Matching powers in a factorization for a sech-type well on the line

(a) A particle on the line has H = −d²/dx² + V with V = (5/4) sech²x − 4 sech⁴x − sech⁶x (ħ²/2m = 1). E₀ is its lowest energy. Choose the factorization so as to cancel as much of V as possible. Does it give E₀ exactly?
(b) As in (a), with V = sech²x − 4 sech⁴x − sech⁶x.
(c) As in (a), with V = (1/2) sech²x − 4 sech⁴x − sech⁶x.

Bounds are rounded outwards (lower ones down, upper ones up). Gaps and percentages come from the rounded numbers as printed.

(a) The ground state has no node, so work among even states. Put y = sech²x ∈ (0, 1], so that y′ = −2y tanh x, tanh²x = 1 − y and V = 5y/4 − 4y² − y³.

For real W(x), integrating ‖ψ′ + Wψ‖² by parts gives H = A†A + U, with A = d/dx + W and U = V + W′ − W². As A†A ≥ 0, E₀ ≥ inf U, and a number lies under U if the difference can be written with no negative term. Take W = (b + ay) tanh x, and cancel the coefficients in U of
  y³: a² − 1 = 0, take a = 1
  y²: −a² + 2ab + 3a − 4 = 2b − 2 = 0, so b = 1

With W = (1 + y) tanh x,
  W′ = 3y² − y and W² = 1 + y − y² − y³
  U = −1 − 3y/4
  U + 7/4 = 3/4 − 3y/4 = (3/4)(1 − y) ≥ 0
so E₀ ≥ −7/4 = −1.75, though not with equality, as U isn't constant.

It pays to cancel less. For W = (7/6 + y) tanh x,
  W′ = 3y² − 5y/6 and W² = 49/36 + 35y/36 − 4y²/3 − y³
  U = −49/36 − 5y/9 + y²/3
  U + 43/27 = 25/108 − 5y/9 + y²/3 = (1/3)(y − 5/6)² ≥ 0
so E₀ ≥ −43/27 > −1.5926.

Upper bound. The mean energy of any trial state is at least E₀. The state ψ = (sech x)^a has ⟨yⁿ⁺¹⟩/⟨yⁿ⟩ = 2(a + n)/(2a + 2n + 1), and kinetic energy a²/(2a + 1). So ⟨H⟩ = a²/(2a + 1) + 5a/(2(2a + 1)) − 16a(a + 1)/((2a + 1)(2a + 3)) − 8a(a + 1)(a + 2)/((2a + 1)(2a + 3)(2a + 5)), which has a minimum near a = 1.77, and a = 5/3 gives E₀ ≤ 25/39 + 25/26 − 640/247 − 704/1235 = −11549/7410 < −1.5585.

A more flexible state does better. Take ψ = (1 + 2y/3)φ with φ = (sech x)^(5/4), so that ψ′/φ = (−5/4 − 13y/6) tanh x. Averaging over the normalized φ², ⟨yⁿ⁺¹⟩/⟨yⁿ⟩ = (4n + 5)/(4n + 7), so ⟨y⟩ = 5/7, ⟨y²⟩ = 45/77, ⟨y³⟩ = 39/77, ⟨y⁴⟩ = 663/1463 and ⟨y⁵⟩ = 1989/4807. Then
  norm = ⟨1 + 4y/3 + 4y²/9⟩ = 1 + 20/21 + 20/77 = 73/33
  kinetic = ⟨25/16 + 185y/48 − 13y²/18 − 169y³/36⟩ = 25/16 + 925/336 − 65/154 − 2197/924 = 2801/1848
  potential = ⟨5y/4 − 7y²/3 − 52y³/9 − 28y⁴/9 − 4y⁵/9⟩ = 25/28 − 15/11 − 676/231 − 884/627 − 884/4807 = −671765/134596
and E₀ ≤ (2801/1848 − 671765/134596)/(73/33) < −1.5710.

So −1.5926 ≤ E₀ ≤ −1.5710, a gap of 1.4% of the binding energy. Numerically (uncertified) E₀ ≈ −1.57154. On the same scale the lower bounds −1.7500 and −1.5926 miss it by 11% and 1.3%, and the upper bounds −1.5585 and −1.5710 by 0.83% and 0.034%.

(b) Put y = sech²x ∈ (0, 1], so that y′ = −2y tanh x, tanh²x = 1 − y and V = y − 4y² − y³.

Take W = (b + ay) tanh x, and cancel the coefficients in U of
  y³: a² − 1 = 0, take a = 1
  y²: −a² + 2ab + 3a − 4 = 2b − 2 = 0, so b = 1

With W = (1 + y) tanh x,
  W′ = 3y² − y and W² = 1 + y − y² − y³
  U = −1 − y
  U + 2 = 1 − y ≥ 0
so E₀ ≥ −2, though not with equality, as U isn't constant.

It pays to cancel less. For W = (33/25 + 23y/25) tanh x,
  W′ = 69y²/25 − 13y/25 and W² = 1089/625 + 429y/625 − 989y²/625 − 529y³/625
  U = −1089/625 − 129y/625 + 214y²/625 − 96y³/625
  U + 4461/2500 = 21/500 − 129y/625 + 214y²/625 − 96y³/625 = (y − 1/2)²(21/125 − 96y/625) + 13y²/625 ≥ 0
so E₀ ≥ −4461/2500 = −1.7844.

Upper bound. The state ψ = (sech x)^a has ⟨yⁿ⁺¹⟩/⟨yⁿ⟩ = 2(a + n)/(2a + 2n + 1), and kinetic energy a²/(2a + 1). So ⟨H⟩ = a²/(2a + 1) + 2a/(2a + 1) − 16a(a + 1)/((2a + 1)(2a + 3)) − 8a(a + 1)(a + 2)/((2a + 1)(2a + 3)(2a + 5)), which has a minimum near a = 1.84, and a = 2 gives E₀ ≤ 4/5 + 4/5 − 96/35 − 64/105 = −184/105 < −1.7523.

A more flexible state does better. Take ψ = (1 + 5y/6)φ with φ = (sech x)^(5/4), so that ψ′/φ = (−5/4 − 65y/24) tanh x. Averaging over the normalized φ², ⟨yⁿ⁺¹⟩/⟨yⁿ⟩ = (4n + 5)/(4n + 7), so ⟨y⟩ = 5/7, ⟨y²⟩ = 45/77, ⟨y³⟩ = 39/77, ⟨y⁴⟩ = 663/1463 and ⟨y⁵⟩ = 1989/4807. Then
  norm = ⟨1 + 5y/3 + 25y²/36⟩ = 1 + 25/21 + 125/308 = 2399/924
  kinetic = ⟨25/16 + 125y/24 + 325y²/576 − 4225y³/576⟩ = 25/16 + 625/168 + 1625/4928 − 54925/14784 = 425/224
  potential = ⟨y − 7y²/3 − 251y³/36 − 40y⁴/9 − 25y⁵/36⟩ = 5/7 − 15/11 − 3263/924 − 8840/4389 − 5525/19228 = −654359/100947
and E₀ ≤ (425/224 − 654359/100947)/(2399/924) < −1.7659.

So −1.7844 ≤ E₀ ≤ −1.7659, a gap of 1.0% of the binding energy. Numerically (uncertified) E₀ ≈ −1.76636. On the same scale the lower bounds −2.0000 and −1.7844 miss it by 13% and 1.0%, and the upper bounds −1.7523 and −1.7659 by 0.80% and 0.026%.

(c) Put y = sech²x ∈ (0, 1], so that y′ = −2y tanh x, tanh²x = 1 − y and V = y/2 − 4y² − y³.

Take W = (b + ay) tanh x, and cancel the coefficients in U of
  y³: a² − 1 = 0, take a = 1
  y²: −a² + 2ab + 3a − 4 = 2b − 2 = 0, so b = 1

With W = (1 + y) tanh x,
  W′ = 3y² − y and W² = 1 + y − y² − y³
  U = −1 − 3y/2
  U + 5/2 = 3/2 − 3y/2 = (3/2)(1 − y) ≥ 0
so E₀ ≥ −5/2 = −2.5, though not with equality, as U isn't constant.

It pays to cancel less. For W = (17/12 + 11y/12) tanh x,
  W′ = 11y²/4 − 5y/12 and W² = 289/144 + 85y/144 − 253y²/144 − 121y³/144
  U = −289/144 − 73y/144 + 73y²/144 − 23y³/144
  U + 87/40 = 121/720 − 73y/144 + 73y²/144 − 23y³/144 = (y − 4/5)²(181/720 − 23y/144) + (43/6000 − y/400) ≥ 0
so E₀ ≥ −87/40 = −2.175.

Upper bound. The state ψ = (sech x)^a has ⟨yⁿ⁺¹⟩/⟨yⁿ⟩ = 2(a + n)/(2a + 2n + 1), and kinetic energy a²/(2a + 1). So ⟨H⟩ = a²/(2a + 1) + a/(2a + 1) − 16a(a + 1)/((2a + 1)(2a + 3)) − 8a(a + 1)(a + 2)/((2a + 1)(2a + 3)(2a + 5)), which has a minimum near a = 1.97, and a = 2 gives E₀ ≤ 4/5 + 2/5 − 96/35 − 64/105 = −226/105 < −2.1523.

So −2.1750 ≤ E₀ ≤ −2.1523, a gap of 1.1% of the binding energy. Numerically (uncertified) E₀ ≈ −2.16097. On the same scale the lower bounds −2.5000 and −2.1750 miss it by 16% and 0.65%, and the upper by 0.40%.